OHe⁹⁺ at a bond length of 0.3: a lower bound from the local energy, built term by term

An electron moves around two fixed nuclei on the z axis: A, of charge 8, at z = −0.15, and B, of charge 2, at z = 0.15. Its distances are a from A and b from B. E is the ground-state energy. In atomic units, without the constant Coulomb energy between A and B,
  H = −∇²/2 + V, with V = −8/a − 2/b.
A large variational calculation gives E ≈ −38.6912 (computed), and the continuum starts at 0. The task is to prove a lower bound without a basis set.

The configurations are |a − b| ≤ 0.3 ≤ a + b. Let c = (a² + b² − 0.09)/(2ab), the cosine of the angle between the directions to A and B. The lowest state is unique and has no nodes, so it is a function of a and b. With Δ = ∇²,
  |∇a|² = 1, |∇b|² = 1, ∇a·∇b = c, Δa = 2/a, Δb = 2/b.

The local energy of φ = exp(−S) is
  W = Hφ/φ = V + ΔS/2 − |∇S|²/2.
For any state ψ of this form, integration by parts gives ⟨ψ|H − W|ψ⟩ = ∫|∇ψ − ψ∇φ/φ|²/2 ≥ 0, so E ≥ inf W (Barta's inequality). Here S must be finite inside the region. It may have cusps, but no kink across a surface, which would add a delta function to W. W is concave in the coefficients of S, so optimizing them is a convex problem with one constraint for each configuration, and only a few constraints are active. Adding a multiple of f to S changes W at the rate Δf/2 − ∇S·∇f. It can raise the best bound by at most its coefficient times the sum of these rates, weighted by the active constraints' Lagrange multipliers. Limits are for ε → 0⁺. Where W diverges, the constraint is that its leading coefficient is not negative, and the rates are those of that coefficient. The rates use the printed coefficients. Multipliers and optimized values are only computed. The multipliers add up to 1, apart from those where W diverges, and negligible ones are left out. “Proved” means that W ≥ the bound, with its denominators cleared, was verified rigorously for all configurations by Bernstein subdivision. Proved bounds are rounded down, and the gaps and their percentages come from the bounds and E as printed.

Start with S = αa + βb, for which
  W = (α − 8)/a + (β − 2)/b − α²/2 − β²/2 − αβc.
With β = 2 and α = 8, E ≥ −50 is proved, which leaves a gap of 11 to the computed E.
At the optimum, the active constraints are:
  (1) a = 0.2, b = 0.5 (on the axis, on the side of A): W = −α²/2 − αβ − β²/2 + 5α + 2β − 44, multiplier 1
  (2) a = 0.3 + ε, b = ε (at B): εW → β − 2, multiplier 8
  (3) a = ε, b = 0.3 + ε (at A): εW → α − 8, multiplier 5
Constraint (1) lies on a = b − 0.3, where
  W = (β − 2)/b − (α + β)²/2 + 10(α − 8)/(10b − 3).

Each new term comes from a scan of simple ones, with constants sized from the variational wave function. Every candidate in turn is added, with all the coefficients roughly optimized, and one is picked by how much of the gap it closes, with a penalty for a long Δf. The other candidates shown are sampled afterwards, favouring those that gain, but leaving out any that beat it or nearly tie. Pairs of the candidates shown are tried too, though some may be skipped. A pair is kept only if it looks clearly better than those tried that include the term picked and have no tiny coefficient. The search also tries dropping a term that it added earlier, or changing any constant in it. These tries are reported only when they are adopted.

Round 1. About 55 candidates are tried for a term γf, including these:
  f = (a − b)², Δf = 12 − 4a/b − 4b/a − 4c.
  f = ln(0.1 + b), Δf = 2/(b(0.1 + b)) − 1/(0.1 + b)².
  f = ln(0.8 + a − b), Δf = 2/(a(0.8 + a − b)) − 2/(b(0.8 + a − b)) + 2(c − 1)/(0.8 + a − b)².
  f = 1/(a + b), Δf = −9/(50ab(a + b)³).
  f = a², Δf = 6. It makes ε²W → −2γ² at a = 1/ε + 0.3, b = 1/ε, so γ = 0.
  f = (a − b)⁶, Δf = 12(a − b)⁵/a − 12(a − b)⁵/b + 60(1 − c)(a − b)⁴.
  f = (a − b)⁴, Δf = 8(a − b)³/a − 8(a − b)³/b + 24(1 − c)(a − b)².
With all the coefficients optimized again:
  f | rates at (1), (2), (3) | weighted sum | best γ | bound
  (a − b)² | −1.8, −0.6, −0.6 | −9.6 | −1.4 | −40.1
  ln(0.1 + b) | −15, 10, 0 | 65 | no gain (meaning under about 1% of what is left to gain)
  ln(0.8 + a − b) | 6, −0.91, 2 | 8.7 | 1.6 | −41.3
  1/(a + b) | 38, −11, −11 | −110 | no gain
  (a − b)⁶ | −0.044, −0.015, −0.015 | −0.24 | −60 | −43.2
  (a − b)⁴ | −0.32, −0.11, −0.11 | −1.8 | −8.1 | −41.8
Keep (a − b)², so that S = αa + βb + γ(a − b)².
With γ = −1.4, β = 1.2 and α = 7.36, E ≥ −40.11 is proved, which leaves a gap of 1.4.
At the optimum, the active constraints are:
  (1) a = 0.114, b = 0.325 (on the side of A): multiplier 0.91
  (2) a = 0.37, b = 0.07 (on the axis, on the side of B): multiplier 0.09
Constraint (2) lies on a = 0.3 + b, where
  W = (5β − 3γ − 10)/(5b) − (α + β)²/2 + 2(5α + 3γ − 40)/(3 + 10b).

Round 2. About 50 candidates are tried for a term δf, including these:
  f = ln(0.02 + ab), Δf = 2a/(b(0.02 + ab)) + 2b/(a(0.02 + ab)) + 2c/(0.02 + ab) − a²/(0.02 + ab)² − b²/(0.02 + ab)² − 2abc/(0.02 + ab)².
  f = a²/(0.2 + a), Δf = 6/(0.2 + a) − 6a/(0.2 + a)² + 2a²/(0.2 + a)³.
  f = b²/(0.1 + b²), Δf = 6/(0.1 + b²) − 14b²/(0.1 + b²)² + 8b⁴/(0.1 + b²)³.
  f = (a − b)⁵, Δf = 10(a − b)⁴/a − 10(a − b)⁴/b + 40(1 − c)(a − b)³.
  f = (a − b)⁴.
  f = ln(0.2 + ab), Δf = 2a/(b(0.2 + ab)) + 2b/(a(0.2 + ab)) + 2c/(0.2 + ab) − a²/(0.2 + ab)² − b²/(0.2 + ab)² − 2abc/(0.2 + ab)².
  f = (a − b)³, Δf = −6a²/b + 30a + 6b²/a − 30b − 12ac + 12bc.
With all the coefficients optimized again:
  f | rates at (1), (2) | weighted sum | best δ | bound
  ln(0.02 + ab) | −14, 13 | −12 | −0.023 | −40.02
  a²/(0.2 + a) | 1.6, −4.9 | 1.0 | 0.28 | −39.85
  b²/(0.1 + b²) | −3.4, 15 | −1.7 | −0.15 | −39.88
  (a − b)⁵ | −0.10, −0.47 | −0.13 | −5.0 | −39.55
  (a − b)⁴ | 0.28, −1.3 | 0.14 | 2.4 | −39.79
  ln(0.2 + ab) | 0.83, 10 | 1.7 | 0.16 | −39.86
  (a − b)³ | −0.62, −3.1 | −0.84 | −1.1 | −39.21
Keep (a − b)³, so that S = αa + βb + γ(a − b)² + δ(a − b)³.
With δ = −1.1, γ = −1.4, β = 0.93 and α = 7.51, E ≥ −39.23 is proved, which leaves a gap of 0.54.
At the optimum, the active constraints are:
  (1) a = 0.155, b = 0.286 (on the side of A): multiplier 0.75
  (2) a = 0.07, b = 0.37 (on the axis, on the side of A): multiplier 0.22
  (3) a = 0.37, b = 0.07 (on the axis, on the side of B): multiplier 0.03

Round 3. About 50 candidates are tried for a term ηf, including these:
  f = ab/(2 + a + b), Δf = 2a/(b(2 + a + b)) + 2b/(a(2 + a + b)) + 2c/(2 + a + b) − 2a(2 + c)/(2 + a + b)² − 2b(2 + c)/(2 + a + b)² + 4ab(1 + c)/(2 + a + b)³.
  f = ln(1 + b), Δf = 2/(b(1 + b)) − 1/(1 + b)².
  f = ab/(0.05 + ab), Δf = −(9 − 300a² − 180ab − 300b² + 2000a³b + 2000ab³)/(5ab(1 + 20ab)³).
  f = (a − b)⁵.
  f = ln(0.5 + a² + b²), Δf = 4(159 + 100a² + 100b²)/(25(1 + 2a² + 2b²)²).
With all the coefficients optimized again:
  f | rates at (1), (2), (3) | weighted sum | best η | bound
  ab/(2 + a + b) | −0.086, 0.99, 0.99 | 0.18 | 1.1 | −39.00
  ln(1 + b) | 0.85, −4.5, 5.0 | −0.20 | −0.51 | −39.12
  ab/(0.05 + ab) | −7.3, 1.8, 1.8 | −5.0 | −0.016 | −39.15
  (a − b)⁵ | −0.041, 0.47, −0.47 | 0.059 | 1.8 | −39.13
  ln(0.5 + a² + b²) | 3.3, −3.2, −3.2 | 1.7 | 0.21 | −38.91
Keep ln(0.5 + a² + b²), so that S = αa + βb + γ(a − b)² + δ(a − b)³ + η ln(0.5 + a² + b²).
With η = 0.21, δ = −1.1, γ = −1.552, β = 0.773 and α = 7.367, E ≥ −38.92 is proved, which leaves a gap of 0.23.
At the optimum, the active constraints are:
  (1) a = 0.25, b = 0.367 (on the side of A): multiplier 0.526
  (2) a = 0.137, b = 0.276 (on the side of A): multiplier 0.44
  (3) a = 0.01, b = 0.31 (on the axis, on the side of A): multiplier 0.03
  (4) a = 0.31, b = 0.01 (on the axis, on the side of B): multiplier 0.004

Round 4. About 50 candidates are tried for a term ζf, including these:
  f = (a − b)⁶.
  f = (a − b)⁴.
  f = ab/(0.2 + ab), Δf = −(9 − 300a² − 45ab − 300b² + 500a³b + 500ab³)/(20ab(1 + 5ab)³).
  f = b²/(0.05 + b²), Δf = −40(20b² − 3)/(1 + 20b²)³.
  f = ln(0.05 + a² + b²), Δf = 64(6 + 25a² + 25b²)/(1 + 20a² + 20b²)².
With all the coefficients optimized again:
  f | rates at (1), (2), (3), (4) | weighted sum | best ζ | bound
  (a − b)⁶ | 0.0026, 0.011, −1.4, −1.4 | −0.041 | −3.8 | −38.828
  (a − b)⁴ | 0.079, 0.25, −10, −10 | −0.19 | −0.92 | −38.779
  ab/(0.2 + ab) | −6.2, −0.60, 140, 140 | 1.2 | 0.057 | −38.872
  b²/(0.05 + b²) | −5.5, −0.091, −11, 56 | −3.0 | −0.025 | −38.879
  ln(0.05 + a² + b²) | −18, 13, −5.2, −5.2 | −3.9 | −0.0096 | −38.895
Keep (a − b)⁴, so that S = αa + βb + γ(a − b)² + δ(a − b)³ + η ln(0.5 + a² + b²) + ζ(a − b)⁴.
With ζ = −0.9, η = 0.21, δ = −1.37, γ = −1.415, β = 0.685 and α = 7.429, E ≥ −38.78 is proved, which leaves a gap of 0.089.

In all, S = 7.429a + 0.685b − 1.415(a − b)² − 1.37(a − b)³ + 0.21 ln(0.5 + a² + b²) − 0.9(a − b)⁴
gives E ≥ −38.78. The gap is 0.79% of the first one, and 0.23% of the binding energy. Optimized, all the terms give −38.779, and leaving out one that was added earlier would give:
  without (a − b)²: −41.5
  without (a − b)³: −39.50
  without ln(0.5 + a² + b²): −39.06